Raising a lower bound with cutting planes, one fixed square at a time: two C–Cl σ bonds of carbon tetrachloride

Carbon tetrachloride (CCl₄, SMILES ClC(Cl)(Cl)Cl, with its heavy atoms numbered from the left). Bond lengths in Å: Cl1–C, C–Cl3 1.77. We keep 4 electrons in 4 localized RHF/6-31G* orbitals, and freeze the other 70. Filled in the mean field: 1 = σ(Cl1–C), 2 = σ(C–Cl3). Empty: 3 = σ*(Cl1–C), 4 = σ*(C–Cl3).

Let a_p and b_p remove an up and a down electron from orbital p, and E_pq = a_p†a_q + b_p†b_q. Then H = Σ h_pq E_pq + ½ Σ (pq|rs) (E_pq E_rs − δ_qr E_ps) is defined by these rounded integrals, with h_pq = h_qp and (pq|rs) = (qp|rs) = (rs|pq). Any others are set to zero. That can drop small repulsion integrals, apart from their mean field, which we add to h. With that and the rounding, this H is only a model of the active space. Energies are in millihartree.
h11 = −2224, h22 = −2224, h33 = −1441, h44 = −1441, h12 = −133, h13 = 203, h14 = −37, h23 = 37, h24 = −203, h34 = 38
(11|11) = 650, (11|22) = 359, (11|33) = 546, (11|44) = 366, (22|22) = 650, (22|33) = 366, (22|44) = 546, (33|33) = 517, (33|44) = 374, (44|44) = 517
(12|12) = 12, (13|13) = 136, (14|14) = 16, (23|23) = 16, (24|24) = 136, (34|34) = 22
(11|12) = 18, (11|13) = −29, (11|14) = −5, (11|23) = −27, (11|24) = 92, (11|34) = −7, (22|12) = 18, (22|13) = −92, (22|14) = 27, (22|23) = 5, (22|24) = 29, (22|34) = −7, (33|12) = 13, (33|13) = −44, (33|14) = −5, (33|23) = −17, (33|24) = 100, (44|12) = 13, (44|13) = −100, (44|14) = 17, (44|23) = 5, (44|24) = 44
(12|13) = −12, (12|14) = 11, (12|23) = −11, (12|24) = 12, (12|34) = −12, (13|14) = −6, (13|23) = −2, (13|24) = −46, (13|34) = −7, (14|23) = −10, (14|24) = −2, (14|34) = −16, (23|24) = −6, (23|34) = 16, (24|34) = 7

E₀ is the lowest energy of this finite-basis H for 4 electrons with total spin 0. ⟨H⟩ is linear in the moments γ_pq = ⟨E_pq⟩ and Γ(pq|rs) = ⟨E_pq E_rs⟩ − δ_qr γ_ps, the spin-free one- and two-electron reduced density matrices (RDMs). As H is real, we can take the state to be real, with γ_pq = γ_qp and Γ(pq|rs) = Γ(rs|pq) = Γ(qp|sr). Minimizing ⟨H⟩ over all values of the moments that meet a chosen set of necessary conditions is a semidefinite program, and gives a lower bound (the variational 2-RDM method, or bootstrap).

Our operators are the excitations E_pq, the triplet excitations M_pq = √6 b_p†a_q, the singlet pairs S_pq = b_q a_p + b_p a_q, the triplet pairs T_pq = √6 a_q a_p, the hole pairs S† and T†, and c_p = √2 a_p and c†. The square roots only clear fractions. Averaging a state over all directions of its spin leaves γ and Γ unchanged, so we always do so, for trial states too. Then γ and Γ determine the averages of our operators' products. Normal ordering gives
⟨E_pq†E_rs⟩ = δ_pr γ_qs + Γ(qp|rs)
⟨M_pq†M_rs⟩ = 3δ_pr γ_qs − Γ(qp|rs) − 2Γ(qs|rp)
⟨S_pq†S_rs⟩ = Γ(pr|qs) + Γ(ps|qr)

The N-representability conditions that we impose are:
- Sum rules, two for the number of electrons and one for the total spin: Σ γ_pp = 4, Σ_r Γ(pq|rr) = 3γ_pq and Σ_r Γ(pr|rq) = 0.
- Box bounds: 0 ≤ γ_pp ≤ 2, 0 ≤ Γ(pp|qq) ≤ 4, and any other γ is within ±1 and Γ within ±2.
- ⟨A†A⟩ ≥ 0 for each single operator A above.
- The square O†O has ⟨O†O⟩ ≥ 0 for every real combination O of the operators in a chosen basis, so that their moment matrix ⟨A†B⟩ is positive semidefinite. It has a block for each type of operator, and the constant 1 counts as type E. Complete blocks give the P (S, T), Q (S†, T†) and G (E, M) conditions.

This H is small enough to diagonalize, so we do that first. To make a trial state, we take the main kets of the exact lowest state, and optimize and round their amplitudes. This trial state, which we don't normalize, gives an upper bound. In its kets, pq creates the singlet pair a_p†b_q† + a_q†b_p†, and pp creates a_p†b_p†.
ψ = 200|11 22⟩ − 18|11 44⟩ − 18|22 33⟩ + 3|13 24⟩ − 2|11 33⟩ − 2|12 34⟩ − 2|22 44⟩ + 2|33 44⟩ − |12 33⟩ − |12 44⟩
Its energy is U ≈ −6212.721, and its correlation energy, counted from its first ket, is 29. The orbitals hold 1.98, 1.98, 0.02 and 0.02 electrons. By the gap we mean U minus the lower bound, and by a gain or loss a rise or fall of the lower bound. We also solve with complete blocks beforehand, and use that bound and E₀ to judge our progress and decide when to stop.

We start with these operators in the basis:
Complete blocks: S†, T
The bound is then −6307.8.

Instead of enlarging the basis, we now add cutting planes: single conditions ⟨O†O⟩ ≥ 0, in which O has up to 4 terms with fixed coefficients. The most violated cut on a few operators is the lowest eigenvector of their moment matrix at the minimizer. We also try 1 − θ times that matrix plus θ times the trial state's, which favours an O that nearly annihilates ψ. The eigenvectors are scaled and rounded to integers.

If the square averages to −v at the minimizer and to s in ψ, then moving the minimizer a fraction v/(v + s) of the way to ψ satisfies the cut. So its gain has the ceiling gap × v/(v + s). At each step we search all the operators, in the basis or not, for small sets that give a violated cut, and shortlist up to ten by cheap estimates that use ψ. We make their cuts for θ = 0, 0.5, 0.8 and 0.95, and discard any that the minimizer satisfies. We try the rest by solving again, and keep the best. Those that we show or work through are picked afterwards: the winner, and a random sample that favours cuts from the same set. Choices are made before rounding, and ties or very near ties are broken arbitrarily. Gains, losses and computed bounds follow from the rounded gaps, so a very small gain or loss shows as zero. Moments, matrix entries, weights and other diagnostics are each rounded from unrounded values, so they can disagree in the last digits, or show as zero when small. Numbers are computed in floating point unless they are called proved. Proved bounds are rounded outwards, and the windows between them come from the printed numbers, as do percentages. By the minimizer we mean the optimal moments, taken near their analytic centre if they aren't unique.

The dual solution is a certificate: it writes ⟨H⟩ as the bound plus nonnegative terms, such as weighted squares. A term's slack is its value in ψ, so the slacks add up to the gap and show where the bound, or ψ, falls short. In a tight certificate, an operator's square can therefore have a large weight only if the operator nearly annihilates ψ. A certificate's split into squares isn't unique, so squares that we quote in different places can come from different splits.

Step 1. The gap is 95.1. We try 9 cuts, and show 5.
Slack in each block or other part of the certificate, leaving out any that rounds to zero: single operators 1, S† 75, T 19.
Terms with most slack, taking at most one from each block: the square of S11† + S22† + 0.77 S33† + 0.77 S44† + … with weight 12 has 45; the square of T34 + 0.16 T14 + 0.16 T23 − 0.15 T12 + … with weight 118 has 12.
The minimizer has Γ(34|34) = −1.92 (0.00 in ψ; coefficient 22 in ⟨H⟩, counting every term with this moment). For A = M34 and B = M43,
⟨A†A⟩ = 3γ44 − 2Γ(33|44) − Γ(34|43) = 0
⟨A†B⟩ = −3Γ(34|34) = 5.746, ⟨B†B⟩ = 3γ33 − 2Γ(33|44) − Γ(34|43) = 0
In ψ, these entries are 0.05; −0.01, 0.05.
θ | O | ⟨O†O⟩ | in ψ | ceiling | gain
0 | A − B | −11 | 0.1 | 94 | 38.0
0.8 | E13 + E24 + E33 − E44 | −1.0 | 0.08 | 88 | 15.0
0.8 | E34 + E43 | −3.8 | 0.04 | 94 | 37.5
0.5 | M13 + M24 − M33 + M44 | −2.5 | 0.09 | 92 | 15.9
0.95 | 2 S34 − S14 | −0.75 | 0.026 | 92 | 3.9
We keep the square of M34 − M43. Since M43 takes an electron from the nearly empty σ*(Cl1–C), it nearly annihilates ψ, and its square averages to only 0.050 there.

Step 2. The gap is 57.1. We try 22 cuts, and show 6.
Terms with most slack: the square of S14† − S23† + 0.76 S12† + 0.47 S13† + … with weight 60 has 19; the square of T34 + 0.17 T14 + 0.17 T23 − 0.16 T12 + … with weight 110 has 14.
The minimizer has Γ(24|33) = −0.13 (0.00 in ψ; coefficient 200 in ⟨H⟩) and Γ(23|34) = −0.11 (0.00 in ψ; coefficient 32 in ⟨H⟩). For A = S23 and B = S34,
⟨A†A⟩ = Γ(22|33) + Γ(23|32) = 0.044
⟨A†B⟩ = Γ(23|34) + Γ(24|33) = −0.2327, ⟨B†B⟩ = Γ(33|44) + Γ(34|43) = 0.067
In ψ, these entries are 0.016; 0, 0.0026.
θ | O | ⟨O†O⟩ | in ψ | ceiling | gain
0 | A + B | −0.35 | 0.019 | 54 | 3.9
0.95 | 2B + A | −0.62 | 0.026 | 55 | 2.8
0.5 | 4 E13 − 4 E24 + E31 − E42 | −7.1 | 0.94 | 50 | 17.3
0 | M13 + M24 − M33 + M44 | −2.0 | 0.09 | 55 | 10.7
0.8 | M23 − M43 | −0.64 | 0.055 | 53 | 4.4
0.95 | 2 S13 + 2 S24 + S33 − S44 | −2.5 | 0.09 | 55 | 9.3
We keep the square of 4 E13 − 4 E24 + E31 − E42. Since E24 puts an electron into the nearly full σ(C–Cl3), it nearly annihilates ψ, and its square averages to only 0.019 there.

Step 3. The gap is 39.8. We try 15 cuts, and show 7.
The minimizer has Γ(13|44) = 0.14 (0.00 in ψ; coefficient −200 in ⟨H⟩) and Γ(14|43) = 0.13 (0.00 in ψ; coefficient −32 in ⟨H⟩). For A = S14 and B = S34,
⟨A†A⟩ = Γ(11|44) + Γ(14|41) = 0.06
⟨A†B⟩ = Γ(13|44) + Γ(14|43) = 0.265, ⟨B†B⟩ = Γ(33|44) + Γ(34|43) = 0.06
In ψ, these entries are 0.016; 0, 0.0026.
θ | O | ⟨O†O⟩ | in ψ | ceiling | gain
0 | A − B | −0.41 | 0.019 | 38 | 9.1
0.95 | 2B − A | −0.76 | 0.026 | 38 | 7.2
0 | E13 + E24 + E33 − E44 | −1.2 | 0.08 | 37 | 18.3
0 | 3 M33 − 2 M13 − 2 M24 | −7.3 | 0.36 | 38 | 16.9
0 | 3 M44 + 2 M13 + 2 M24 | −7.3 | 0.36 | 38 | 16.9
0.5 | M14 + M34 | −0.79 | 0.055 | 37 | 9.2
0 | M23 − M43 | −0.79 | 0.055 | 37 | 9.2
We keep the square of E13 + E24 + E33 − E44.

Step 4. The gap is 21.46. We try 11 cuts, and show 6.
The minimizer has Γ(23|44) = −0.07 (0.00 in ψ; coefficient 10 in ⟨H⟩) and Γ(24|43) = −0.06 (0.00 in ψ; coefficient 14 in ⟨H⟩). For A = S24 and B = S34,
⟨A†A⟩ = Γ(22|44) + Γ(24|42) = 0.01
⟨A†B⟩ = Γ(23|44) + Γ(24|43) = −0.122, ⟨B†B⟩ = Γ(33|44) + Γ(34|43) = 0.006
In ψ, these entries are 0.003; 0, 0.003.
θ | O | ⟨O†O⟩ | in ψ | ceiling | gain
0 | A + B | −0.23 | 0.006 | 20.9 | 1.32
0.95 | 3 E14 − 3 E23 − E34 − E43 | −1.2 | 0.05 | 20.6 | 3.33
0 | M13 − M24 + M34 + M43 | −1.0 | 0.20 | 17.9 | 1.55
0.8 | M14 + M33 | −0.32 | 0.011 | 20.7 | 1.29
0 | M23 − M34 − M44 | −0.73 | 0.058 | 19.9 | 0.02
0.5 | S13 − S34 | −0.23 | 0.006 | 20.9 | 1.32
We keep the square of 3 E14 − 3 E23 − E34 − E43.

Step 5. The gap is 18.13. We try 8 cuts, and show 6.
Slack by part: single operators 0.3, cuts 6.6, S† 10.2, T 1.0.
Terms with most slack: the square of E13 − E24 + 0.25 E31 − 0.25 E42 with weight 71 has 4.2; the square of S14† + S23† − 0.37 S11† + 0.37 S22† + … with weight 42 has 3.5.
The minimizer has Γ(14|33) = 0.07 (0.00 in ψ; coefficient −10 in ⟨H⟩) and Γ(13|34) = 0.06 (0.00 in ψ; coefficient −14 in ⟨H⟩). For A = M13 and B = M43,
⟨A†A⟩ = 3γ33 − 2Γ(11|33) − Γ(13|31) = 0.06
⟨A†B⟩ = −Γ(13|34) − 2Γ(14|33) = −0.21, ⟨B†B⟩ = 3γ33 − 2Γ(33|44) − Γ(34|43) = 0
In ψ, these entries are 0.05; 0, 0.05.
θ | O | ⟨O†O⟩ | in ψ | ceiling | gain
0 | A + B | −0.36 | 0.10 | 14.2 | 1.85
0 | E14 + E23 − E33 + E44 | −0.53 | 0.066 | 16.1 | 3.84
0 | M13 − M24 + M34 + M43 | −1.4 | 0.20 | 15.9 | 2.11
0.95 | M24 − M34 | −0.36 | 0.10 | 14.2 | 1.85
0 | S14 + S23 − S33 + S44 | −0.92 | 0.080 | 16.7 | 2.39
0.8 | S24 + S34 | −0.23 | 0.006 | 17.7 | 2.01
We keep the square of E14 + E23 − E33 + E44.

Step 6. The gap is 14.29. We try 7 cuts, and show 5.
The minimizer has Γ(13|43) = 0.12 (0.00 in ψ; coefficient −14 in ⟨H⟩). For A = S14 and B = S33,
⟨A†A⟩ = Γ(11|44) + Γ(14|41) = 0.017
⟨A†B⟩ = 2Γ(13|43) = 0.244, ⟨B†B⟩ = 2Γ(33|33) = 0.05
In ψ, these entries are 0.016; 0, 0.033.
θ | O | ⟨O†O⟩ | in ψ | ceiling | gain
0 | A − B | −0.42 | 0.049 | 12.8 | 1.03
0.95 | 2A − B | −0.86 | 0.10 | 12.8 | 1.04
0.95 | E13 − E34 | −0.22 | 0.038 | 12.2 | 1.02
0 | E24 + E43 | −0.22 | 0.038 | 12.2 | 1.02
0.8 | S23 + S44 | −0.42 | 0.049 | 12.8 | 1.03
We keep the square of 2 S14 − S33.

Step 7. The gap is 13.25. We try 11 cuts, and show 6.
Terms with most slack: the square of E13 − E24 + 0.25 E31 − 0.25 E42 with weight 71 has 4.2; the square of E13 + E24 + E33 − E44 with weight 26 has 1.9; the square of S23† + 0.79 S22† − 0.54 S12† + 0.42 S24† + … with weight 39 has 1.9.
The minimizer has Γ(24|34) = −0.12 (0.00 in ψ; coefficient 14 in ⟨H⟩). For A = S23 and B = S44,
⟨A†A⟩ = Γ(22|33) + Γ(23|32) = 0.0124
⟨A†B⟩ = 2Γ(24|34) = −0.243, ⟨B†B⟩ = 2Γ(44|44) = 0.048
In ψ, these entries are 0.016; 0, 0.033.
θ | O | ⟨O†O⟩ | in ψ | ceiling | gain
0 | A + B | −0.43 | 0.049 | 11.9 | 1.03
0.95 | 2A + B | −0.87 | 0.10 | 11.9 | 1.07
0.5 | E14 − E34 | −0.079 | 0.019 | 10.7 | 0.15
0.95 | E24 + E43 | −0.21 | 0.038 | 11.2 | 0.97
0.8 | M22 + M23 | −0.046 | 0.011 | 10.7 | 0.36
0.8 | M33 − M34 − M43 − M44 | −2.9 | 0.10 | 12.8 | 0.01
We keep the square of 2 S23 + S44.

Step 8. The gap is 12.18. We try 18 cuts, and show 6.
Slack by part: single operators 1.0, cuts 7.7, S† 2.6, T 0.9.
The minimizer has Γ(14|43) = 0.030 (0.000 in ψ; coefficient −32 in ⟨H⟩) and Γ(23|34) = −0.030 (0.000 in ψ; coefficient 32 in ⟨H⟩). For A = M13, B = M24, C = M33 and D = M44,
⟨A†A⟩ = 3γ33 − 2Γ(11|33) − Γ(13|31) = 0.06
⟨A†B⟩ = −2Γ(12|43) − Γ(13|42) = −0.016, ⟨B†B⟩ = 3γ44 − 2Γ(22|44) − Γ(24|42) = 0.06
⟨A†C⟩ = −3Γ(13|33) = 0.032, ⟨B†C⟩ = −2Γ(23|34) − Γ(24|33) = 0.063, ⟨C†C⟩ = 3γ33 − 3Γ(33|33) = 0
⟨A†D⟩ = −Γ(13|44) − 2Γ(14|43) = −0.063, ⟨B†D⟩ = −3Γ(24|44) = −0.032, ⟨C†D⟩ = −Γ(33|44) − 2Γ(34|43) = −0.0039, ⟨D†D⟩ = 3γ44 − 3Γ(44|44) = 0
In ψ, these entries are 0.049; −0.011, 0.05; 0, 0, 0.0056; 0, 0, −0.00295, 0.0056.
θ | O | ⟨O†O⟩ | in ψ | ceiling | gain
0 | A + B − C + D | −0.28 | 0.094 | 9.1 | 0.27
0.5 | 2C − 2D − A − B | −0.64 | 0.15 | 9.9 | 0.28
0.95 | C + D | −0.0078 | 0.0053 | 7.3 | 0.01
0 | E14 + E23 − E34 + E43 | −0.11 | 0.031 | 9.5 | 0.19
0.5 | 2 E23 + E21 | −0.016 | 0.021 | 5.3 | 0.02
0.5 | 4 M22 − M13 | −0.12 | 0.14 | 5.6 | 0.12
We keep the square of 2 M33 − 2 M44 − M13 − M24.

Step 9. The gap is 11.90. We try 13 cuts, and show 7.
The minimizer has Γ(13|24) = 0.14 (0.08 in ψ; coefficient −92 in ⟨H⟩). For A = E13, B = E24, C = E31 and D = E42,
⟨A†A⟩ = γ33 + Γ(13|31) = 0.020
⟨A†B⟩ = Γ(13|42) = −0.0222, ⟨B†B⟩ = γ44 + Γ(24|42) = 0.0199
⟨A†C⟩ = Γ(13|13) = −0.199, ⟨B†C⟩ = Γ(13|24) = 0.1354, ⟨C†C⟩ = γ11 + Γ(13|31) = 1.98
⟨A†D⟩ = Γ(13|24) = 0.1354, ⟨B†D⟩ = Γ(24|24) = −0.199, ⟨C†D⟩ = Γ(13|42) = −0.02, ⟨D†D⟩ = γ22 + Γ(24|42) = 1.98
In ψ, these entries are 0.0193; −0.0141, 0.0193; −0.1785, 0.079, 1.98; 0.079, −0.1785, −0.014, 1.98.
θ | O | ⟨O†O⟩ | in ψ | ceiling | gain
0 | 6A − 6B + C − D | −1.0 | 0.21 | 9.8 | 1.60
0.5 | 7A − 7B + C − D | −1.2 | 0.05 | 11.4 | 0.82
0.95 | 15A − 15B + 2C − 2D | −5.2 | 0.08 | 11.7 | 0.57
0.5 | 19 E13 + 2 E31 − E42 | −3.1 | 0.35 | 10.7 | 0.81
0.5 | 19 E24 + 2 E42 − E31 | −3.1 | 0.35 | 10.7 | 0.81
0.95 | M11 + M22 | −0.036 | 0.0053 | 10.4 | 0.18
0.5 | M11 + M22 − M33 − M44 | −0.14 | 0.021 | 10.3 | 0.18
We keep the square of 6 E13 − 6 E24 + E31 − E42. To see why E24 and E42 go together, note that E24|11 44⟩ = E42|11 22⟩. These kets have amplitudes −18 and 200 in ψ, so they cancel in E24 + 0.09 E42. Its square averages to 0.0032 in ψ, against 0.019 for E24 alone.

Step 10. The gap is 10.30. We try 13 cuts, and show 5.
The minimizer has Γ(33|33) = 0.028 (0.016 in ψ) and Γ(44|44) = 0.028 (0.016 in ψ). For A = M33 and B = M44,
⟨A†A⟩ = 3γ33 − 3Γ(33|33) = 0.009
⟨A†B⟩ = −Γ(33|44) − 2Γ(34|43) = −0.018, ⟨B†B⟩ = 3γ44 − 3Γ(44|44) = 0.009
In ψ, these entries are 0.0056; −0.00295, 0.0056.
θ | O | ⟨O†O⟩ | in ψ | ceiling | gain
0 | A + B | −0.018 | 0.0053 | 8.0 | 0.37
0 | E13 + E24 | −0.038 | 0.010 | 8.2 | 1.06
0.95 | M14 + M23 + M33 | −0.080 | 0.010 | 9.2 | 0.18
0 | M14 + M23 + M33 − M44 | −0.17 | 0.021 | 9.2 | 0.18
0.8 | 9 S33 + 9 S44 + S11 + S22 | −10 | 0.1 | 10.2 | 0.20
We keep the square of E13 + E24.

Step 11. The gap is 9.24. We try 13 cuts, and show 4.
The minimizer has Γ(12|21) = −1.948 (−1.963 in ψ; coefficient 12 in ⟨H⟩) and γ11 = 1.973 (1.982 in ψ). For A = M11 and B = M22,
⟨A†A⟩ = 3γ11 − 3Γ(11|11) = 0
⟨A†B⟩ = −Γ(11|22) − 2Γ(12|21) = −0.0146, ⟨B†B⟩ = 3γ22 − 3Γ(22|22) = 0
In ψ, these entries are 0.0059; −0.00324, 0.0059.
θ | O | ⟨O†O⟩ | in ψ | ceiling | gain
0 | A + B | −0.029 | 0.0053 | 7.8 | 0.10
0.5 | 12 E13 + 6 E24 + E31 | −1.3 | 0.09 | 8.6 | 0.84
0.8 | M33 + M44 | −0.029 | 0.0053 | 7.8 | 0.10
0.8 | 9 S33 + 9 S44 + S11 + S22 | −6.7 | 0.14 | 9.1 | 0.15
We keep the square of 12 E13 + 6 E24 + E31. Note that E13|22 33⟩ = E31|11 22⟩. These kets have amplitudes −18 and 200 in ψ, so they cancel in E13 + 0.09 E31. Its square averages to 0.0032 in ψ, against 0.019 for E13 alone.

Steps 12 to 14, showing only what we keep:
step | gap | θ | O | ⟨O†O⟩ | in ψ | ceiling | gain
12 | 8.40 | 0.8 | 5 M11 − M13 | −0.20 | 0.20 | 4.2 | 0.16
13 | 8.24 | 0.5 | 9 S44 + S22 | −1.3 | 0.19 | 7.2 | 0.06
14 | 8.18 | 0 | M11 − M44 | −0.018 | 0.0080 | 5.7 | 0.11

With 14 cuts, the bound is −6220.79 and the gap is 8.07. We stop here, because our limited search finds no candidate that gains much, though a wider one might. These are the cuts' weights in the final certificate, and what each is now worth:
step | gain when added | weight now | loss if removed now
1 | 38.0 | 1.5 | 4.19
2 | 17.3 | 0 | 0.00
3 | 18.3 | 20 | 4.85
4 | 3.33 | 4.8 | 4.84
5 | 3.84 | 14 | 6.40
6 | 1.04 | 1.6 | 1.35
7 | 1.07 | 1.5 | 1.16
8 | 0.28 | 1.3 | 0.80
9 | 1.60 | 3.4 | 3.57
10 | 1.06 | 0 | 0.00
11 | 0.84 | 0.75 | 0.91
12 | 0.16 | 0.62 | 0.07
13 | 0.06 | 0.40 | 0.17
14 | 0.11 | 11 | 0.11
Putting the cuts' terms into the basis instead (22 more operators), so that the solver can choose the coefficients, leaves a gap of 4.40.

Completing every block, which gives all of P, Q and G, would leave a gap of 0.889. Adding the T1 and T2 conditions as well, ⟨O†O + OO†⟩ ≥ 0 for every cubic O, would leave 0.189.

The sum-of-squares certificate for the conditions that we chose, rounded to rational numbers and verified in exact arithmetic, proves E₀ ≥ −6220.80.

With the trial state, we have proved −6220.80 ≤ E₀ ≤ −6212.72, a window of 8.08, or 28% of ψ's correlation energy. Our earlier diagonalization gave E₀ ≈ −6212.91, so the lower bound is off by 7.89 and the upper by 0.19.